Moment hierarchy for the spin-1/2 XY model on the rhombus-decorated honeycomb lattice

Spins 1/2 with Pauli matrices X, Y, Z sit on the infinite honeycomb lattice with every bond replaced by two paths of two bonds. Its 2D cell has eight sites (A1, A2, B1 to B6), and B1(1,0) is B1 shifted by (1,0) cells. Each cell's twelve bonds are equivalent, with J = 1: A1–B1, A1–B2, A1–B3, A1–B4, A1–B5, A1–B6, A2–B1(1,0), A2–B2(1,0), A2–B3, A2–B4(0,1), A2–B5, A2–B6(0,1).
H = Σ J (XᵢXⱼ + YᵢYⱼ) counts each bond once. Bound the ground-state energy per site, e.

Bounds and proved ranges are rounded outwards (lower ends down, upper ends up). Gaps and percentages come from the printed numbers.

Let t be the mean of ⟨XX + YY⟩ over the bonds. Then e = 1.5 t. Averaged over spin rotations about z, a bond has ⟨XX⟩ = ⟨YY⟩ = t/2. Squares give a first bound. Products are symmetrized, so that anticommuting strings cancel, and a string outside H is bounded by ±1.
Call A1 site 0 and B1, B2, B3, B4, B5, B6 sites 1 to 6, with T₁ = X₀X₁+X₀X₂+X₀X₃+X₀X₄+X₀X₅+X₀X₆+Y₀Y₁+Y₀Y₂+Y₀Y₃+Y₀Y₄+Y₀Y₅+Y₀Y₆. For V = 9.2 + T₁,
  0 ≤ V² = 84.64 + 18.4 T₁ + T₁².
On average T₁ = 6t and T₁² ≤ 84, so 110.4 t ≥ −168.64.
Multiplying by 0.01359 gives e ≥ −2.29182 + R, with the remainder R = −0.00034 t (rounded away from zero). Since t ≤ 2, R ≥ −0.00068. So e ≥ −2.2925.

Any state bounds e from above. These repeat a unit along the given cell vectors, perhaps with commuting or disjoint gates on top, so that interval arithmetic can evaluate them on the infinite lattice.
optimized unit | repeated by | e ≤
eight unentangled spins | (1,0) (0,1) | −1.5 + 10⁻⁶
eight spins with 12 commuting gates exp(−iθSᶻSᶻ), one a bond, in local axes | (1,0) (0,1) | −1.6249
one 16-site cluster | (1,0) (1,−2) | −1.6032
one 16-site cluster joined by three 4-site gates | (1,0) (1,−2) | −1.6381

The matrix ⟨P†Q⟩ over any list of operators is positive semidefinite in every state. A ground state averaged over symmetries keeps its energy, so entries can be equated under translations and 24 point operations, and many vanish or coincide by spin symmetries and time reversal. Optimizing over the remaining entries, or moments, is a semidefinite program, whose dual certificate is verified in interval arithmetic. Lists are centred on A1 and B1, with 1 included, and reach is the sum of an operator's sites' distances from the centre, in bonds. For example, with A1, B1, B2, B3 as sites 0 to 3, the matrix's real part includes
P \ Q | X₀ | X₁ | X₂ | iZ₀Y₂ | iZ₀Y₃
X₀ | 1 | (1/2)t | (1/2)t | (1/2)t | (1/2)t
X₁ | (1/2)t | 1 | ⟨X₁X₂⟩ | 0 | 0
X₂ | (1/2)t | ⟨X₁X₂⟩ | 1 | −⟨Z₀Z₂⟩ | 0
iZ₀Y₂ | (1/2)t | 0 | −⟨Z₀Z₂⟩ | 1 | ⟨Y₂Y₃⟩
iZ₀Y₃ | (1/2)t | 0 | 0 | ⟨Y₂Y₃⟩ | 1

rung | operators added (how many at each centre) | moments | e ≥ | relative gap to −1.6381 | seconds
1 | X, Y, Z to reach 1 (21+9); H's own bond strings to reach 1 (12+4) | 10 | −2.1214 | 30% | <0.1
2 | X, Y, Z to reach 5 (156+120); H's own bond strings to reach 7 (72+72) | 184 | −2.1214 | 30% | 0.2
3 | other Pauli strings on bonds to reach 5 (168+140) | 373 | −1.7034 | 4.0% | 0.6
4 | products of spins two steps apart to reach 2 (162+90) | 842 | −1.6688 | 1.9% | 2
5 | three-spin products to reach 2 (405+27) | 1394 | −1.6634 | 1.5% | 4
6 | X, Y, Z to reach 7 (273+234); other Pauli strings on bonds to reach 9 (420+364); products of spins two steps apart to reach 4 (378+306); three-spin products to reach 4 (648+324) | 4465 | −1.6561 | 1.1% | 52
Three-spin products live on connected triples.

Starting from rung 5's −1.6634, each group of operators is either dropped or extended by one shell, and the extensions' gains were used to choose rung 6:
operators | e ≥ if dropped | next reach (how many) | moments | e ≥ if extended
X, Y, Z | −1.6883 | 6 (183+204) | 1656 | −1.6623
H's own bond strings | −1.6636 | 9 (120+104) | 1558 | −1.6633
other Pauli strings on bonds | −1.6720 | 7 (252+252) | 1732 | −1.6621
products of spins two steps apart | −1.6684 | 4 (378+306) | 2233 | −1.6620
three-spin products | −1.6688 | 3 (567+297) | 1574 | −1.6621
Dropping X, Y, Z costs most, 0.0249 or 98% of that rung's gap. Adding other Pauli strings on bonds gained 0.418 at first, but only 0.0086 of that is lost by dropping them now.

Rung 6 raises the −2.2925 worked out above to −1.6561, with a separate certificate that isn't printed. So −1.6561 ≤ e ≤ −1.6381, which is 0.1381 to 0.1561 below the unentangled state's −1.5. Quantum Monte Carlo on 800 sites at temperature 1/10 gives an uncertified −1.6495 ± 0.0004, 37% of the way from the lower bound to the upper. Minimizing and maximizing a mean under rung 5 and e ≤ −1.6381 bounds it too.
symmetry-averaged mean | rung 6, uncertified | proved range
XX on A1–A2 (2 steps) | 0.436 | 0.350 to 0.506
XX on A1–B1(1,0) (3 steps) | −0.434 | −0.496 to −0.348
XX on A1–A1(1,0) (4 steps) | 0.394 | 0.229 to 0.519